Density-matrix bounds for SnH₃⁺ as the Sn–H1 bond stretches, (6e, 7o)

The model geometry is planar D3h, with these bond lengths in Å: each Sn–H 1.69. From there Sn–H1 is set to r = 1.4, 1.69, 2, 2.5, 2.9, 3.4 and 4.2 Å, the pieces moving rigidly. At each point H is the Coulomb Hamiltonian of 6 electrons in the 7 natural orbitals of a ¹A₁ CASSCF/def2-SVP (core potential on Sn) solution, with 9 inner orbitals (4 a₁, 1 a₂, 2 b₁, 2 b₂) kept full. This finite model is defined by its integrals in double precision, and its lower bounds say nothing about the continuum.

Orbitals at 1.69 Å (C2v labels; main atomic weights; outer means beyond the valence shells):
1 (a₁): σ(Sn–H); Sn 5s 59%, H2/H3 1s 29%
2 (b₂): σ(Sn–H2, Sn–H3); H2/H3 1s 56%, Sn 5p 41%
3 (a₁): σ(Sn–H1); H1 1s 42%, Sn 5p 40%
4 (a₁): σ*(Sn–H); H2/H3 1s 41%, Sn 5s 38%
5 (b₂): σ*(Sn–H2, Sn–H3); Sn 5p 51%, H2/H3 1s 42%
6 (a₁): σ*(Sn–H1); Sn 5p 51%, H1 1s 29%
7 (b₁): partly outer

E(r) is H's lowest singlet eigenvalue, in millihartree (mEh) from −214.778 hartree. The correlation energy will mean its depth below the restricted Hartree–Fock solution of H that is reached from Φ, the closed-shell determinant of these orbitals with most weight in that state. How do the lower bounds hold up along this path, and do MP2 or coupled cluster fall below them?

Energy bounds are rounded outwards (lower ones down, upper ones up), and MP2, CCSD and CCSD(T) energies towards E. The bounds' gaps, and the percentages that follow, come from the printed numbers.

⟨H⟩ is linear in the one- and two-electron density matrices (the moments), so its minimum under conditions that every state obeys is a lower bound, here certified in interval arithmetic. The minimizing moments are called the optimum. With annihilators a, occupations n = a†a and their total N, ⟨B†B⟩ ≥ 0 for any linear combination B of monomials aa (D), a†a† (Q) or a†a (G). For aaa (T1) or a†aa (T2), the three-electron terms cancel in ⟨B†B + BB†⟩ ≥ 0. The moments are spin-invariant, and obey the sum rules ⟨X(N − 6)⟩ = ⟨XS_z⟩ = 0 for X = 1 or a†a.

Full CI gives the trial state Ψ (¹A₁), which is numerically exact, so the gaps below are the lower bounds' own slack.
r | natural occupations | weight of Φ | correlation energy | E ≤
1.4 Å | 1.98 1.97 1.96 0.04 0.02 0.01 0.01 | 0.96 | 51.8 | −15.759
1.69 Å | 1.98 1.96 1.96 0.05 0.02 0.02 0.01 | 0.95 | 54.6 | −54.652
2 Å | 1.98 1.96 1.93 0.07 0.03 0.02 0.01 | 0.94 | 61.2 | −39.297
2.5 Å | 1.97 1.96 1.81 0.19 0.03 0.02 0.01 | 0.88 | 81.1 | 5.325
2.9 Å | 1.97 1.96 1.64 0.36 0.03 0.02 0.01 | 0.79 | 105 | 30.815
3.4 Å | 1.97 1.96 1.39 0.61 0.03 0.02 0.01 | 0.67 | 138 | 45.882
4.2 Å | 1.97 1.96 1.14 0.86 0.03 0.02 0.01 | 0.55 | 180 | 51.807

Lower bounds, with each gap as a share of the correlation energy:
r | DQ | DQG | DQG+T1 | DQG+T1+T2
1.4 Å | −51.7 (69%) | −20.23 (8.6%) | −16.602 (1.6%) | −15.790 (0.060%)
1.69 Å | −92.7 (70%) | −60.01 (9.8%) | −55.653 (1.8%) | −54.692 (0.073%)
2 Å | −94.0 (89%) | −47.98 (14%) | −41.64 (3.8%) | −39.409 (0.18%)
2.5 Å | −59.8 (80%) | −4.65 (12%) | 2.10 (4.0%) | 5.162 (0.20%)
2.9 Å | −45.0 (72%) | 20.24 (10%) | 26.92 (3.7%) | 30.625 (0.18%)
3.4 Å | −38.8 (61%) | 35.26 (7.7%) | 41.60 (3.1%) | 45.678 (0.15%)
4.2 Å | −34.6 (48%) | 41.43 (5.8%) | 47.44 (2.4%) | 51.605 (0.11%)
mean seconds | 0.03 | 0.06 | 0.1 | 0.6

Next is the DQG optimum, uncertified. An eigenvalue is the least value of a condition's mean square over B with coefficients of norm 1 (– if above −10⁻⁵).
r | DQG gap | largest difference from Ψ's occupations | T1 eigenvalue | T2 eigenvalue | gap closed by T1
1.4 Å | 4.471 | 0.0046 | −0.0064 | −0.0093 | 81%
1.69 Å | 5.358 | 0.0060 | −0.0074 | −0.011 | 81%
2 Å | 8.683 | 0.0094 | −0.010 | −0.016 | 73%
2.5 Å | 9.975 | 0.015 | −0.013 | −0.019 | 68%
2.9 Å | 10.575 | 0.016 | −0.014 | −0.020 | 63%
3.4 Å | 10.622 | 0.016 | −0.014 | −0.022 | 60%
4.2 Å | 10.377 | 0.016 | −0.013 | −0.022 | 58%

At 1.69 Å, Ψ has the leading weights |2220000⟩ 0.953, |2022000⟩ 0.0065, |1121100⟩ 0.0064 (digits are occupations of that point's natural orbitals, in order). The DQG optimum violates T1, for example on orbitals 2 [σ(Sn–H2, Sn–H3)], 3 [σ(Sn–H1)], 4 [σ*(Sn–H)] and 5 [σ*(Sn–H2, Sn–H3)]. Take B₁ = a₃↓a₃↑a₂↑, B₂ = a₄↓a₄↑a₂↑ and B₃ = a₅↓a₅↑a₂↑ (braces are anticommutators).
rounded mean of | Ψ | DQG
{B₁†, B₁} = n₂↑n₃↑n₃↓ + (1−n₂↑)(1−n₃↑)(1−n₃↓) = 1 − n₂↑ − n₃↑ − n₃↓ + n₂↑n₃↑ + n₂↑n₃↓ + n₃↑n₃↓ | 0.9594 | 0.9657
{B₂†, B₂} = n₂↑n₄↑n₄↓ + (1−n₂↑)(1−n₄↑)(1−n₄↓) | 0.0111 | 0.0085
{B₃†, B₃} = n₂↑n₅↑n₅↓ + (1−n₂↑)(1−n₅↑)(1−n₅↓) | 0.0101 | 0.0084
{B₁†, B₂} = [n₂↑ + (1−n₂↑)]a†₃↑a†₃↓a₄↓a₄↑ = a†₃↑a†₃↓a₄↓a₄↑ | −0.0740 | −0.0861
{B₁†, B₃} = [n₂↑ + (1−n₂↑)]a†₃↑a†₃↓a₅↓a₅↑ = a†₃↑a†₃↓a₅↓a₅↑ | −0.0142 | −0.0068
{B₂†, B₃} = [n₂↑ + (1−n₂↑)]a†₄↑a†₄↓a₅↓a₅↑ = a†₄↑a†₄↓a₅↓a₅↑ | 0.0064 | 0.0066
For B = B₁ + 9B₂ − 5B₃, the last column gives ⟨B†B + BB†⟩ = 0.9657 + 81×0.0085 + 25×0.0084 − 18×0.0861 + 10×0.0068 − 90×0.0066 = −0.2116, against 0.3450 in Ψ. Alone, this 3×3 block gives E ≥ −59.90, closing 2.1% of the gap.

That optimum also violates T2, for example on orbitals 1 [σ(Sn–H)], 4 [σ*(Sn–H)] and 5 [σ*(Sn–H2, Sn–H3)]. Take B₁ = a†₁↓a₄↑a₁↑ and B₂ = a†₅↓a₅↑a₄↑.
rounded mean of | Ψ | DQG
{B₁†, B₁} = n₁↑(1−n₁↓)n₄↑ + (1−n₁↑)n₁↓(1−n₄↑) = n₁↓ − n₁↑n₁↓ + n₁↑n₄↑ − n₁↓n₄↑ | 0.0053 | 0.0006
{B₂†, B₂} = n₄↑n₅↑(1−n₅↓) + (1−n₄↑)(1−n₅↑)n₅↓ | 0.0010 | 0.0002
{B₁†, B₂} = −[n₄↑ + (1−n₄↑)]a†₁↑a†₅↓a₅↑a₁↓ = −a†₁↑a†₅↓a₅↑a₁↓ | −0.0004 | −0.0016
In the last column the cross term's size exceeds the Cauchy–Schwarz limit √(0.0006×0.0002) = 0.0003. For B = B₁ + B₂, ⟨B†B + BB†⟩ = 0.0006 + 0.0002 − 2×0.0016 = −0.0024, against 0.0055 in Ψ. Alone, this 2×2 block gives E ≥ −59.97, closing 0.7% of the gap.

At 3.4 Å, where the DQG gap is largest in mEh, Ψ has the leading weights |2220000⟩ 0.670, |2202000⟩ 0.289, |1120110⟩ 0.0042. The DQG optimum violates T2, for example on orbitals 1, 2 [σ(Sn–H2, Sn–H3)], 4 [σ*(Sn–H1)] and 6 [σ*(Sn–H2, Sn–H3)]. Take B₁ = a†₂↓a₄↓a₁↑ and B₂ = a†₁↓a₆↓a₁↑.
rounded mean of | Ψ | DQG
{B₁†, B₁} = n₁↑(1−n₂↓)n₄↓ + (1−n₁↑)n₂↓(1−n₄↓) = n₂↓ − n₁↑n₂↓ + n₁↑n₄↓ − n₂↓n₄↓ | 0.0144 | 0.0057
{B₂†, B₂} = n₁↑(1−n₁↓)n₆↓ + (1−n₁↑)n₁↓(1−n₆↓) | 0.0074 | 0.0010
{B₁†, B₂} = −[n₁↑ + (1−n₁↑)]a†₁↓a†₄↓a₆↓a₂↓ = −a†₁↓a†₄↓a₆↓a₂↓ | 0.0022 | 0.0052
In the last column the cross term's size exceeds the Cauchy–Schwarz limit √(0.0057×0.0010) = 0.0024. For B = B₁ − B₂, ⟨B†B + BB†⟩ = 0.0057 + 0.0010 − 2×0.0052 = −0.0037, against 0.0174 in Ψ. Alone, this 2×2 block gives E ≥ 35.30, closing 0.4% of the gap.

That optimum also violates T1, for example on orbitals 1, 2 [σ(Sn–H2, Sn–H3)], 4 [σ*(Sn–H1)] and 5, 6 [σ*(Sn–H2, Sn–H3)]. Take B₁ = a₆↑a₅↑a₂↑ and B₂ = a₅↑a₄↑a₁↑.
rounded mean of | Ψ | DQG
{B₁†, B₁} = n₂↑n₅↑n₆↑ + (1−n₂↑)(1−n₅↑)(1−n₆↑) = 1 − n₂↑ − n₅↑ − n₆↑ + n₂↑n₅↑ + n₂↑n₆↑ + n₅↑n₆↑ | 0.0036 | 0.0032
{B₂†, B₂} = n₁↑n₄↑n₅↑ + (1−n₁↑)(1−n₄↑)(1−n₅↑) | 0.0085 | 0.0026
{B₁†, B₂} = −[n₅↑ + (1−n₅↑)]a†₂↑a†₆↑a₄↑a₁↑ = −a†₂↑a†₆↑a₄↑a₁↑ | 0.0022 | 0.0052
In the last column the cross term's size exceeds the Cauchy–Schwarz limit √(0.0032×0.0026) = 0.0029. For B = B₁ − B₂, ⟨B†B + BB†⟩ = 0.0032 + 0.0026 − 2×0.0052 = −0.0046, against 0.0077 in Ψ. Alone, this 2×2 block gives E ≥ 35.29, closing 0.3% of the gap.

At 4.2 Å, Ψ has the leading weights |2220000⟩ 0.547, |2202000⟩ 0.411, |1120110⟩ 0.0034. The DQG optimum violates T2, for example on orbitals 3 [σ(Sn–H1)], 4 [σ*(Sn–H1)] and 7 [Sn 5pπ]. Take B₁ = a†₇↓a₇↑a₄↑ and B₂ = a†₇↓a₇↑a₃↑.
rounded mean of | Ψ | DQG
{B₁†, B₁} = n₄↑n₇↑(1−n₇↓) + (1−n₄↑)(1−n₇↑)n₇↓ = n₇↓ + n₄↑n₇↑ − n₄↑n₇↓ − n₇↑n₇↓ | 0.0000 | 0.0006
{B₂†, B₂} = n₃↑n₇↑(1−n₇↓) + (1−n₃↑)(1−n₇↑)n₇↓ | 0.0000 | −0.0011
{B₁†, B₂} = [n₇↑(1−n₇↓) − (1−n₇↑)n₇↓]a†₄↑a₃↑ = (n₇↑ − n₇↓)a†₄↑a₃↑ | 0.0000 | 0.0037
The last column's −0.0011 for B₂ is already impossible, and the cross term makes it worse. For B = B₁ − B₂, ⟨B†B + BB†⟩ = 0.0006 − 0.0011 − 2×0.0037 = −0.0079, against 0.0000 in Ψ. Alone, this 2×2 block, the better of two tried, gives E ≥ 41.70, closing 2.6% of the gap.

MP2, CCSD (iterated from the CISD amplitudes) and CCSD(T) are floating-point values for the same H, on the restricted Hartree–Fock solution that Φ relaxes to. A value below a lower bound is marked with the first rung that shows it. Unmarked values lie above E.
r | HOMO–LUMO gap (hartree) | MP2 | CCSD | CCSD(T)
1.4 Å | 0.78 | 2.2 | −15.46 | −15.658
1.69 Å | 0.73 | −35.0 | −54.25 | −54.507
2 Å | 0.51 | −15.6 | −38.33 | −38.91
2.5 Å | 0.43 | 40.8 | 7.25 | 6.10
2.9 Å | 0.33 | 80.0 | 34.0 | 31.92
3.4 Å | 0.25 | 111.9 | 50.8 | 46.83
4.2 Å | 0.17 | 126.3 | 58.4 | 50.88 < DQG+T1+T2
CCSD(T) is below this H's exact energy at 4.2 Å, by at least 51.605 − 50.88 = 0.725 mEh (0.40% of the correlation energy).

One point's lower bound and another's upper bound enclose E(4.2 Å) − E(1.69 Å), which the trial energies put at 106.459.
conditions | at least | at most | width over that
DQG | 41.43 − (−54.652) = 96.082 | 51.807 − (−60.01) = 111.817 | 15%
DQG+T1 | 47.44 − (−54.652) = 102.092 | 51.807 − (−55.653) = 107.46 | 5.0%
DQG+T1+T2 | 51.605 − (−54.652) = 106.257 | 51.807 − (−54.692) = 106.499 | 0.23%
DQG proves that 1.69 Å is the lowest of these points in this orbital space, whereas DQ cannot rule out 2 Å or 2.5 Å.